Five protons and five neutrons in the 0f7/2 shell with a schematic force: bounds on the lowest I = 9, T = 0 level

Five protons and five neutrons occupy one j = 7/2 orbit, a finite basis of 16 states. In MeV,
H = −n₀ + 2 n₁ − 3 n₂ − n₃ − 3 n₄ + n₅ + 3 n₆ − 3 n₇,
where n_J counts the pairs of angular momentum J = 0, …, 7 (isospin 1 for even J, 0 for odd). Bound E, the lowest of the eight levels with total spin I = 9 and isospin T = 0.

Bounds are rounded outwards (lower ones down, upper ones up). Gaps and percentages come from the printed numbers.

⟨H⟩ depends only on the mean n_J ≥ 0, so minimizing it under any conditions that every state obeys bounds E from below. There are 10·9/2 = 45 pairs, so E ≥ 45·(−3) = −135. Written as a sum over pairs, T² fixes Y = n₀ + n₂ + n₄ + n₆ at T(T + 1)/2 + 3·10·8/8 = 30. Likewise I² fixes X = 2 n₁ + 6 n₂ + 12 n₃ + 20 n₄ + 30 n₅ + 42 n₆ + 56 n₇ at I(I + 1) + 10·8·j(j + 1) = 90 + 1260 = 1350. These sum rules still give −135.00, at n₂ = 45/7, n₄ = 165/7 and n₇ = 15.

The square of the rank-k multipole operator (k = 2, …, 7) can't be negative. Recoupled into pairs, it is G_k = 10 + 2 Σ R_k(J) n_J ≥ 0, with R_k(J) = −8(−1)^J{7/2 7/2 J; 7/2 7/2 k} (a 6j symbol). The isovector one (k ≥ 1) is G′_k = 30 + 2 (Σ_(J even) − 3 Σ_(J odd)) R_k(J) n_J ≥ 0. The six holes form pairs too. In a channel of w = 2J + 1 (singlet) or 3(2J + 1) (triplet) states, reordering the operators counts h_J = n_J + w(1 − 2·10/16) ≥ 0 of them, so n₀ ≥ 3/4, n₁ ≥ 3/4, n₂ ≥ 15/4, n₃ ≥ 7/4, n₄ ≥ 27/4, n₅ ≥ 11/4, n₆ ≥ 39/4 and n₇ ≥ 15/4. The SO(5) quasi-spin Casimir gives n₀ = [(10 − v)(12 − v)/4 + t(t + 1)]/8 at seniority v and reduced isospin t. State counting allows (v, t) = (4, 1) and (6, 0), with n₀ = 7/4 and 3/4, so n₀ ≤ 7/4.

Of these 22 inequalities the minimum violates nine. Each step imposes the violated one that raises the bound most. Only the closest runners-up are named, and bounds come from the unrounded minima.
1. G′₁ = 30 − (126 n₀ − 354 n₁ + 102 n₂ − 234 n₃ + 46 n₄ − 18 n₅ − 42 n₆ + 294 n₇)/63 is −67.6 there. Imposing G′₁ ≥ 0 gives E ≥ −74.83, at n₃ ≈ 6.05, n₄ ≈ 21.99, n₆ = 705/88 and n₇ ≈ 8.95. In its place, n₆ ≥ 39/4 would give −75.55, G′₂ (which was −22) would give −99.83 and n₅ ≥ 11/4 would give −124.00.
2. G₅ = 10 − (6006 n₀ + 286 n₁ − 3146 n₂ + 78 n₃ + 2678 n₄ − 2178 n₅ + 742 n₆ − 98 n₇)/3003 is −11.5 there. Imposing G₅ ≥ 0 gives E ≥ −56.22, at n₂ ≈ 4.87, n₃ ≈ 6.05, n₄ ≈ 14.01, n₆ ≈ 11.11 and n₇ ≈ 8.95. In its place, n₂ ≥ 15/4 would give −60.52, G′₂ (which was −17) would give −64.22 and n₆ ≥ 39/4 would give −64.40.
3. Imposing n₀ ≥ 3/4 gives E ≥ −50.00, at n₀ = 3/4, n₂ ≈ 5.04, n₃ ≈ 6.05, n₄ ≈ 12.31, n₆ ≈ 11.90 and n₇ ≈ 8.95. In its place, n₅ ≥ 11/4 would give −51.72.
4. Imposing n₅ ≥ 11/4 gives E ≥ −45.50, at n₀ = 3/4, n₂ ≈ 4.19, n₃ ≈ 4.43, n₄ ≈ 13.70, n₅ = 11/4, n₆ ≈ 11.36 and n₇ ≈ 7.82. In its place, G′₂ (which was −6.7) would give −47.22.
5. Imposing n₁ ≥ 3/4 gives E ≥ −43.52, at n₀ = 3/4, n₁ = 3/4, n₂ ≈ 4.21, n₃ ≈ 3.51, n₄ ≈ 13.67, n₅ = 11/4, n₆ ≈ 11.37 and n₇ ≈ 7.99.
Now all 22 hold. The linear program's multipliers give a certificate, in which no term after the first is negative in this sector. Using Σ n_J = 45,
H = −6701/154 + (189/176) G′₁ + (13/8) G₅ + (274/33) h₀ + (18/11) h₅ + (29/11) h₁ + (193/66) (Y − 30) + (145/924) (X − 1350) ≥ −6701/154.
Leaving out one group at a time, the linear program falls to −56.75 without the G′_k, to −52.51 without the hole pairs and to −45.02 without the odd-rank G_k, and can spare seniority or the even-rank G_k.

Trial states in this sector bound E from above. One of greatest G₂, with n_J ≈ 1.65, 1.37, 5.68, 2.50, 8.87, 3.74, 13.80, 7.39, gives E ≤ −22.07. The best I = 9, T = 0 vector in 47 determinants (20 ms), with n_J ≈ 0.75, 0.86, 4.83, 2.86, 12.01, 4.16, 12.41, 7.12, gives E ≤ −32.37. The best vector's excess of 11.15 MeV over −43.52 comes from the certificate's terms (multiplier times value in the unrounded state), led by (13/8)·2.88 for G₅ (42.0%), (189/176)·3.59 for G′₁ (34.6%), (18/11)·1.41 for h₅ (20.7%) and (29/11)·0.109 for h₁ (2.6%).

For O of the form a†a†a† (T1) or a†a†a (T2), the three-body terms of O†O + OO† ≥ 0 cancel, which leaves 37 matrix conditions on the n_J, of size ≤ 8. Step 5 violates ten, above all T2 at rank 11/2 and isospin 1/2. That one implies −74 n₀ − 25 n₁ + 88 n₂ − 7 n₃ − 49 n₄ + 119 n₅ − n₆ − 12 n₇ ≥ 0, where step 5 has −178, and this cut alone gives −39.65. With all 37, a minimum (uncertified) has n_J ≈ 0.75, 0.75, 4.53, 2.99, 12.60, 4.09, 12.12, 7.18.
conditions | E ≥ | gap | time
sum rules | −135.00 | 760% | <1 ms
linear program | −43.52 | 83% | 2 ms
+ T1 | −43.46 | 82% | 30 ms
+ T2 | −34.72 | 17% | 80 ms
Gaps to the upper bound are shares of the 13.50 MeV of binding below −18.87, the mean energy of all T = 0 states. So −34.72 ≤ E ≤ −32.37 MeV, with the lower bound from the T2 row, whose own certificate isn't printed.

For 10 nucleons and I = 9, each isospin has its own value of Y, and so its own two lower bounds and upper bound:
T | levels | linear program | + T1, T2 | E ≤
0 | 8 | −43.52 | −34.72 | −32.37
1 | 7 | −40.59 | −33.01 | −26.18
2 | 2 | −32.67 | −23.49 | −15.55
The best trial state has T = 0, but these figures don't exclude T = 1 as the lowest.